Weighted clusters for the spin-1/2 XY model on the staggered dimer square lattice, J = (−1, 0.5, 0.4), Δ = 0

Spins 1/2 sit on the infinite staggered dimer square lattice. Its 2D cell has two sites (A1, A2), and A2(−1,1) is A2 shifted by (−1,1) cells. Each cell's four bonds form three symmetry classes:
class 1, J₁ = −1: A1–A2 (making dimers)
class 2, J₂ = 0.5: A1–A2(−1,1) (making dimers)
class 3, J₃ = 0.4: A1–A2(−1,0), A1–A2(0,1) (making chains)
H = Σ J (SˣᵢSˣⱼ + SʸᵢSʸⱼ + Δ SᶻᵢSᶻⱼ) counts each bond once, with Δ = 0 and ħ = 1. Bound the ground-state energy per site, e.

Bounds are rounded outwards (lower ones down, upper ones up). Unless stated otherwise, gaps and percentages come from the printed numbers.

Let t₁, t₂, t₃ be the means of ⟨SˣSˣ + SʸSʸ⟩ over each class and z₁, z₂, z₃ those of ⟨SᶻSᶻ⟩ over each class. Then e = −0.5 t₁ + 0.25 t₂ + 0.4 t₃. One bond splits by its total Sᶻ, with levels −0.5, 0.5, 0 in class 1; −0.25, 0.25, 0 in class 2; −0.2, 0.2, 0 in class 3. Term by term, e ≥ −(1/2) × 0.5 − (1/2) × 0.25 − 0.2 = −0.5750.

Any state bounds e from above. These repeat a unit along the given cell vectors, perhaps with commuting or disjoint gates on top, so that interval arithmetic can evaluate them on the infinite lattice.
optimized unit | repeated by | e ≤
14 unentangled spins | (3,−4) (1,1) | −0.2153
14 spins with 28 commuting gates exp(−iθSᶻSᶻ), one a bond, in local axes | (3,−4) (1,1) | −0.2574
one 14-site cluster | (3,−4) (1,1) | −0.2660
one 14-site cluster joined by two 4-site and two 3-site gates | (3,−4) (1,1) | −0.2690

For Anderson's cluster bound, spread one cell's total couplings, −1 for t₁, 0.5 for t₂, 0.8 for t₃, 0 for z₁, 0 for z₂ and 0 for z₃, over the matching terms in a cluster, to make an operator W. Averaged over its symmetry copies, ⟨W⟩ = 2e in the ground state, so e ≥ λ/2 for its lowest eigenvalue λ. The weights can be tuned, and other terms added with weights that cancel over equivalent places, since neither changes that average. These are six of 50 clusters tried with tuned weights, each the best trade-off of bound and simplicity in its size range, except V, picked as a weaker contrast:
I, a class-3 bond with four of its six neighbours: A1, A2(−1,0), A1(0,−1), A2(−1,1), A2, A1(−1,0)
II, a square with four of its eight neighbours: A1, A2, A1(1,0), A2(0,1), A1(0,1), A2(1,0), A1(1,−1), A2(−1,1)
III, a square with six of its eight neighbours: A1, A2, A1(1,0), A2(0,1), A1(0,1), A2(1,0), A1(1,−1), A2(−1,1), A1(1,1), A2(1,1)
IV, a class-1 bond with its six neighbours and four further sites: A1, A2, A1(1,−1), A2(−1,1), A1(1,0), A1(0,−1), A2(−1,0), A2(0,1), A1(−1,0), A1(0,1), A2(1,0), A2(0,−1)
V, a class-1 bond with its six neighbours and four further sites: A1, A2, A1(1,−1), A2(−1,1), A1(1,0), A1(0,−1), A2(−1,0), A2(0,1), A1(1,1), A1(−1,−1), A2(1,1), A2(−1,−1)
VI, a class-1 bond with its six neighbours and six further sites: A1, A2, A1(1,−1), A2(−1,1), A1(−1,1), A2(1,−1), A1(1,0), A1(0,−1), A2(−1,0), A2(0,1), A1(−1,0), A1(0,1), A2(1,0), A2(0,−1)

The table has certified lower bounds on e, with the number of free weights in brackets. The gap is from a row's best bound to the best trial state's energy, relative to that energy's magnitude, 0.2690.
cluster | sites | bonds by class | equal weights | tuned weights | added pair terms | added four-site terms | gap | seconds
I | 6 | 2+2+3 | −0.3300 | −0.3071 (2) | −0.3059 (4) | −0.3059 (6) | 14% | 0.3
II | 8 | 3+3+4 | −0.3049 | −0.2927 (6) | −0.2918 (12) | −0.2913 (78) | 8.3% | 0.6
III | 10 | 4+3+6 | −0.3063 | −0.2895 (10) | −0.2883 (22) | not run | 7.2% | 0.6
IV | 12 | 5+4+8 | −0.3012 | −0.2874 (6) | −0.2866 (14) | not run | 6.5% | 1
V | 12 | 3+4+8 | −0.3352 | −0.3054 (6) | −0.2923 (14) | not run | 8.7% | 3
VI | 14 | 7+4+8 | −0.2941 | −0.2852 (8) | −0.2842 (26) | not run | 5.7% | 8
On VI, tuned weights close 35% of the gap from −0.2941 and added pair terms 4.0%. The 10 sites of III beat the 12 of V by 0.004.

Number the sites of VI from 1 to 14. Each row's terms share its weight evenly.
for | terms | equal weight | mean in a ground state of that W | tuned weight
t₁ | 1–2 | −1/7 | 0.441 | −0.51
t₁ | 3–6, 4–5 | −2/7 | 0.430 | −0.07
t₁ | 7–13, 8–14, 9–11, 10–12 | −4/7 | 0.424 | −0.42
t₂ | 1–4, 2–3 | 0.25 | −0.115 | 0.41
t₂ | 7–10, 8–9 | 0.25 | −0.204 | 0.09
t₃ | 1–9, 1–10, 2–7, 2–8 | 0.4 | −0.052 | 0.58
t₃ | 3–13, 3–14, 4–11, 4–12 | 0.4 | −0.148 | 0.22
z₁ | 1–2 | 0 | −0.196 | 0.13
z₁ | 3–6, 4–5 | 0 | −0.183 | 0.09
z₁ | 7–13, 8–14, 9–11, 10–12 | 0 | −0.181 | −0.22
z₂ | 1–4, 2–3 | 0 | −0.024 | −0.03
z₂ | 7–10, 8–9 | 0 | −0.045 | 0.03
z₃ | 1–9, 1–10, 2–7, 2–8 | 0 | −0.007 | 0.04
z₃ | 3–13, 3–14, 4–11, 4–12 | 0 | −0.025 | −0.04
Equal weights let t₃ be −0.148 on 3–13 but −0.052 on the equivalent 1–9. Tuning gives these two terms the weights 0.055 and 0.15, and both means become −0.081 in a mixture of the tuned W's lowest states. For total Sᶻ = 0, 1, 2, 3, 4, W's lowest levels are −0.5704, −0.5599, −0.5425, −0.5152, −0.4833, and no other sector goes below the least of them. With these rounded weights, interval Cholesky factorization proves W ≥ −0.5704, so e ≥ −0.2852.

That optimum still tells apart operators that the lattice makes equivalent. Added terms equalize the sets (a) and (b) in turn, each the best of up to four tried, using four of the 18 further free weights.
set | added terms | mean just before its turn | weight
(a) | SˣSˣ + SʸSʸ on 1–7, 1–8, 2–9, 2–10 | −0.070 | −0.06
(a) | SˣSˣ + SʸSʸ on 1–11, 1–12, 2–13, 2–14 | −0.065 | 0.06
(a) | SˣSˣ + SʸSʸ on 3–7, 3–8, 4–9, 4–10 | −0.062 | 0.12
(a) | SˣSˣ + SʸSʸ on 5–11, 5–12, 6–13, 6–14 | −0.085 | −0.12
(b) | SˣSˣ + SʸSʸ on 3–11, 3–12, 4–13, 4–14 | 0.120 | −0.04
(b) | SˣSˣ + SʸSʸ on 5–7, 5–8, 6–9, 6–10 | 0.127 | 0.04
The 14 earlier weights are now −0.71, −0.26, −0.03, 0.42, 0.08, 0.57, 0.23, −0.05, −0.08, 0.13, 0.01, −0.01, 0.01, −0.01. With this rounding, W ≥ −0.5687, so e ≥ −0.2844, a gain of 0.0008. With unrounded weights, the two steps bring 91% and 9% of the gain. The table's −0.2842 comes from a separate certificate, with all 26 free weights tuned to seven decimals.

The best lower bound is the table's entry for VI with added pair terms, whose certificate isn't printed. So −0.2842 ≤ e ≤ −0.2690, which is 0.0537 to 0.0689 below the unentangled state's −0.2153. Diagonalizing 16 sites with periods (2,2) (2,−2) gives an uncertified −0.2840.
uncertified mean | optimum of cluster VI | best trial state | difference × coefficient in e
t₁ | 0.4434 | 0.4569 | −0.0068
t₂ | −0.1244 | −0.0920 | 0.0081
t₃ | −0.0785 | −0.0439 | 0.0138
z₁ | −0.1961 | −0.2094 | 0.0000
z₂ | −0.0212 | −0.0135 | 0.0000
z₃ | −0.0083 | −0.0036 | 0.0000
The last column adds up to 0.0151, which differs from cluster VI's gap of 0.0152 owing to rounding.

Retuning cluster IV, without added terms, at other values of Δ gives these bounds, beside some of its uncertified means:
Δ | e ≥ | z₁ | z₂ | z₃
−0.6 | −0.3511 | −0.23 | 0.01 | 0.01
−0.4 | −0.3274 | −0.22 | −0.001 | 0.01
−0.2 | −0.3059 | −0.21 | −0.02 | 0.0001
0.2 | −0.2728 | −0.17 | −0.06 | −0.02
0.4 | −0.2637 | −0.13 | −0.08 | −0.04
0.8 | −0.2703 | 0.02 | −0.14 | −0.05
Used as a trial state at another Δ, the original ground state has energy e + (−0.5 z₁ + 0.25 z₂ + 0.4 z₃)(Δ), which can't be below that row's bound. Since e ≤ −0.2690, Δ = 0.4 gives −0.5 z₁ + 0.25 z₂ + 0.4 z₃ ≥ (−0.2637 + 0.2690)/0.4 ≥ 0.013 and Δ = −0.6 gives −0.5 z₁ + 0.25 z₂ + 0.4 z₃ ≤ (−0.3511 + 0.2690)/(−0.6) ≤ 0.137.